Order of two Bloch levels at X in a simple cubic lattice with space group Pm3̄n

A particle in the infinite continuum has H = −∇² + V, with

V = 1.5 C₁ + 8 C₂
C₁ = cos 2x cos y − cos 2x cos z + cyclic
C₂ = cos 2x cos 2y cos 2z

Lengths are in units of a/2π and energies of (2πħ/a)²/2m, for a cube of side a. Reciprocal vectors G = (h, j, l) have integer entries, and |G|² = h² + j² + l².

At Bloch vector k = (1/2, 0, 0), sector A is even under (x, y, z) → (x, y, −z), and odd under (−x, y, z) and (x, −y, z). Sector B is odd under (−x, y, z), (x, y, −z) and (−x, −y, z). Bound their lowest levels, E_A and E_B, and Δ = E_B − E_A. “+ cyclic” adds the two images, under x → y → z → x, of all the terms before it in its sum.

Bounds are rounded outwards (lower ones down, upper ones up), and each term in a sum's upper bound is rounded up. Percentages and bounds on Δ come from the printed numbers.

Term by term V ≥ −(1.5×6 + 8×1) = −17, and subdividing the cell proves V ≥ v = −14.1.

Sector A has symmetrized waves of kinetic energy 1.25, 2.25, 3.25, …, of which 16 are needed.

function | kinetic energy t | mean square
f₁ = sin(x/2) sin y | 1.25 | 1/4
f₂ = sin(x/2) sin y cos z | 2.25 | 1/8
f₃ = sin(3x/2) sin y | 3.25 | 1/4
f₄ = sin(3x/2) sin y cos z | 4.25 | 1/8
f₅ = sin(x/2) sin y cos 2z | 5.25 | 1/8
f₆ = sin(3x/2) sin 2y | 6.25 | 1/4
f₇ = sin(3x/2) sin y cos 2z | 7.25 | 1/8
f₈ = sin(5x/2) sin y cos z | 8.25 | 1/8
f₉ = sin(x/2) sin 2y cos 2z | 8.25 | 1/8
f₁₀ = sin(x/2) sin 3y | 9.25 | 1/4
f₁₁ = sin(5x/2) sin 2y | 10.25 | 1/4
f₁₂ = sin(x/2) sin 3y cos z | 10.25 | 1/8
f₁₃ = sin(5x/2) sin y cos 2z | 11.25 | 1/8
f₁₄ = sin(3x/2) sin 3y | 11.25 | 1/4
f₁₅ = sin(3x/2) sin 3y cos 2z | 15.25 | 1/8
f₁₆ = sin(5x/2) sin 3y cos 2z | 19.25 | 1/8

C₁f₁ = −(1/4) f₁ − (1/2) f₂ + (1/4) f₃ + (1/2) f₄ − (1/2) f₅ − (1/4) f₆ + (1/2) f₇ − (1/2) f₈ − (1/2) f₉ + (1/4) f₁₀ + (1/4) f₁₁ + (1/2) f₁₂ − (1/4) f₁₄
C₂f₁ = (1/4) f₇ − (1/4) f₁₃ − (1/4) f₁₅ + (1/4) f₁₆
Vf₁ = −0.375 f₁ − 0.75 f₂ + 0.375 f₃ + 0.75 f₄ − 0.75 f₅ − 0.375 f₆ + 2.75 f₇ − 0.75 f₈ − 0.75 f₉ + 0.375 f₁₀ + 0.375 f₁₁ + 0.75 f₁₂ − 2 f₁₃ − 0.375 f₁₄ − 2 f₁₅ + 2 f₁₆

So f₁ has energy θ = 1.25 − 0.375 = 0.875, and squared couplings (after normalization) w₂ = 0.75²/2 = 0.28125, w₃ = 0.375² = 0.140625, w₄ = 0.75²/2 = 0.28125, w₅ = 0.75²/2 = 0.28125, w₆ = 0.375² = 0.140625, w₇ = 2.75²/2 = 3.78125, w₈ = 0.75²/2 = 0.28125, w₉ = 0.75²/2 = 0.28125, w₁₀ = 0.375² = 0.140625, w₁₁ = 0.375² = 0.140625, w₁₂ = 0.75²/2 = 0.28125, w₁₃ = 2²/2 = 2, w₁₄ = 0.375² = 0.140625, w₁₅ = 2²/2 = 2 and w₁₆ = 2²/2 = 2. Orthogonal to f₁, H ≥ t + v ≥ 2.25 − 14.1 = −11.85. By the Schur complement, any E below −11.85 with Σ w/(t + v − E) ≤ θ − E is a lower bound. At E = −11.88 the sum is 0.28125/0.03 + 0.140625/1.03 + 0.28125/2.03 + 0.28125/3.03 + 0.140625/4.03 + 3.78125/5.03 + 0.5625/6.03 + 0.140625/7.03 + 0.421875/8.03 + 2.140625/9.03 + 2/13.03 + 2/17.03 ≤ 9.375 + 0.137 + 0.139 + 0.093 + 0.035 + 0.752 + 0.094 + 0.021 + 0.053 + 0.238 + 0.154 + 0.118 = 11.209, and θ − E = 12.755, so E_A ≥ −11.88. Temple's inequality gives nothing from f₁, since −11.85, the bound on the sector's second level, doesn't exceed θ. V averages 0 in f₇, so f₁ + u f₇ has energy (0.875 + 2.75 u + 3.625 u²)/(1 + 0.5 u²), and u = −0.4 gives E_A ≤ 0.33.

Sector B starts at t = 1.25, 2.25, 3.25, …, of which 16 are needed.

function | t | mean square
g₁ = sin(x/2) sin z | 1.25 | 1/4
g₂ = sin(x/2) cos y sin z | 2.25 | 1/8
g₃ = sin(3x/2) sin z | 3.25 | 1/4
g₄ = sin(3x/2) cos y sin z | 4.25 | 1/8
g₅ = sin(x/2) cos 2y sin z | 5.25 | 1/8
g₆ = sin(3x/2) sin 2z | 6.25 | 1/4
g₇ = sin(3x/2) cos 2y sin z | 7.25 | 1/8
g₈ = sin(5x/2) cos y sin z | 8.25 | 1/8
g₉ = sin(x/2) cos 2y sin 2z | 8.25 | 1/8
g₁₀ = sin(x/2) sin 3z | 9.25 | 1/4
g₁₁ = sin(5x/2) sin 2z | 10.25 | 1/4
g₁₂ = sin(x/2) cos y sin 3z | 10.25 | 1/8
g₁₃ = sin(5x/2) cos 2y sin z | 11.25 | 1/8
g₁₄ = sin(3x/2) sin 3z | 11.25 | 1/4
g₁₅ = sin(3x/2) cos 2y sin 3z | 15.25 | 1/8
g₁₆ = sin(5x/2) cos 2y sin 3z | 19.25 | 1/8

C₁g₁ = (1/4) g₁ + (1/2) g₂ − (1/4) g₃ − (1/2) g₄ + (1/2) g₅ + (1/4) g₆ − (1/2) g₇ + (1/2) g₈ + (1/2) g₉ − (1/4) g₁₀ − (1/4) g₁₁ − (1/2) g₁₂ + (1/4) g₁₄
C₂g₁ = (1/4) g₇ − (1/4) g₁₃ − (1/4) g₁₅ + (1/4) g₁₆
Vg₁ = 0.375 g₁ + 0.75 g₂ − 0.375 g₃ − 0.75 g₄ + 0.75 g₅ + 0.375 g₆ + 1.25 g₇ + 0.75 g₈ + 0.75 g₉ − 0.375 g₁₀ − 0.375 g₁₁ − 0.75 g₁₂ − 2 g₁₃ + 0.375 g₁₄ − 2 g₁₅ + 2 g₁₆

Here θ = 1.25 + 0.375 = 1.625, and w₂ = 0.75²/2 = 0.28125, w₃ = 0.375² = 0.140625, w₄ = 0.75²/2 = 0.28125, w₅ = 0.75²/2 = 0.28125, w₆ = 0.375² = 0.140625, w₇ = 1.25²/2 = 0.78125, w₈ = 0.75²/2 = 0.28125, w₉ = 0.75²/2 = 0.28125, w₁₀ = 0.375² = 0.140625, w₁₁ = 0.375² = 0.140625, w₁₂ = 0.75²/2 = 0.28125, w₁₃ = 2²/2 = 2, w₁₄ = 0.375² = 0.140625, w₁₅ = 2²/2 = 2 and w₁₆ = 2²/2 = 2. E must stay below 2.25 − 14.1 = −11.85. At E = −11.88 the sum is 0.28125/0.03 + 0.140625/1.03 + 0.28125/2.03 + 0.28125/3.03 + 0.140625/4.03 + 0.78125/5.03 + 0.5625/6.03 + 0.140625/7.03 + 0.421875/8.03 + 2.140625/9.03 + 2/13.03 + 2/17.03 ≤ 9.375 + 0.137 + 0.139 + 0.093 + 0.035 + 0.156 + 0.094 + 0.021 + 0.053 + 0.238 + 0.154 + 0.118 = 10.613, and θ − E = 13.505, so E_B ≥ −11.88. Temple fails, as −11.85 ≤ θ. V averages 0.75 in g₂, so g₁ + u g₂ has energy (1.625 + 0.75 u + 1.5 u²)/(1 + 0.5 u²), and u = −0.48 gives E_B ≤ 1.45.

So far −12.21 ≤ Δ ≤ 13.33, which leaves the order open. Now let P project on a sector's n functions of least kinetic energy, listed above or not. Ritz's upper bound ignores the rest. Schur's lower bound keeps the couplings to them, but lowers V to −14.1 among them. Aronszajn's lowers W = V + 14.1 ≥ 0 to WP(PWP)⁻¹PW, and also bounds the second level, which Temple's inequality needs.

sector | n | Ritz (upper) | Schur | Aronszajn | Temple | (upper − best lower)/splitting | time
A | 1 | 0.88 | −11.88 | −11.86 | no bound | 429% | 4 ms
A | 3 | 0.45 | −10.29 | −9.91 | no bound | 349% | 4 ms
A | 7 | −0.44 | −7.94 | −7.86 | no bound | 250% | 5 ms
A | 18 | −1.35 | −5.07 | −4.31 | no bound | 99.6% | 7 ms
A | 41 | −2.22 | −2.83 | −2.73 | −4.78 | 17% | 11 ms
A | 93 | −2.493 | −2.541 | −2.537 | −2.883 | 1.5% | 30 ms
A | 205 | −2.5250 | −2.5268 | −2.5267 | −2.5505 | 0.057% | 0.1 s
B | 1 | 1.63 | −11.88 | −11.86 | no bound | 454% | 5 ms
B | 3 | 1.43 | −9.92 | −9.86 | no bound | 380% | 6 ms
B | 7 | 1.29 | −7.90 | −7.86 | no bound | 308% | 8 ms
B | 18 | 0.98 | −3.67 | −3.30 | no bound | 144% | 7 ms
B | 41 | 0.60 | 0.10 | 0.14 | −3.85 | 15% | 13 ms
B | 93 | 0.455 | 0.441 | 0.442 | 0.149 | 0.44% | 34 ms
B | 205 | 0.44666 | 0.44627 | 0.44628 | 0.42954 | 0.013% | 0.1 s

Hence 2.97128 ≤ Δ ≤ 2.97336, and A is lower. The table's percentages take the splitting as 2.97232.

First-order perturbation theory gives Δ = 0.75. Second order gives 0.875 − 0.28125/1 − 0.140625/2 − 0.28125/3 − 0.28125/4 − 0.140625/5 − 3.78125/6 − 0.5625/7 − 0.140625/8 − 0.421875/9 − 2.140625/10 − 2/14 − 2/18 ≈ −0.9118 for A, which is provably too high, by about 54% of |Δ|. For B it gives 1.625 − 0.28125/1 − 0.140625/2 − 0.28125/3 − 0.28125/4 − 0.140625/5 − 0.78125/6 − 0.5625/7 − 0.140625/8 − 0.421875/9 − 2.140625/10 − 2/14 − 2/18 ≈ 0.3382, which is provably too low, by about 3.6% of |Δ|.

Against E_A ≈ −2.53, at n = 7 the Ritz value, −0.44, is 2.09 too high and the Schur bound, −7.94, is 5.41 too low. The omitted part of the state has mean kinetic energy 11 and mean potential −6 (uncertified), where the bound assumes −14.1. Giving every omitted function the least of their kinetic energies, 6.25, makes the Schur bound −9.83, which multiplies its error by 1.3. Using the floor −17 instead makes the Schur bound −10.80, which multiplies its error by 1.5.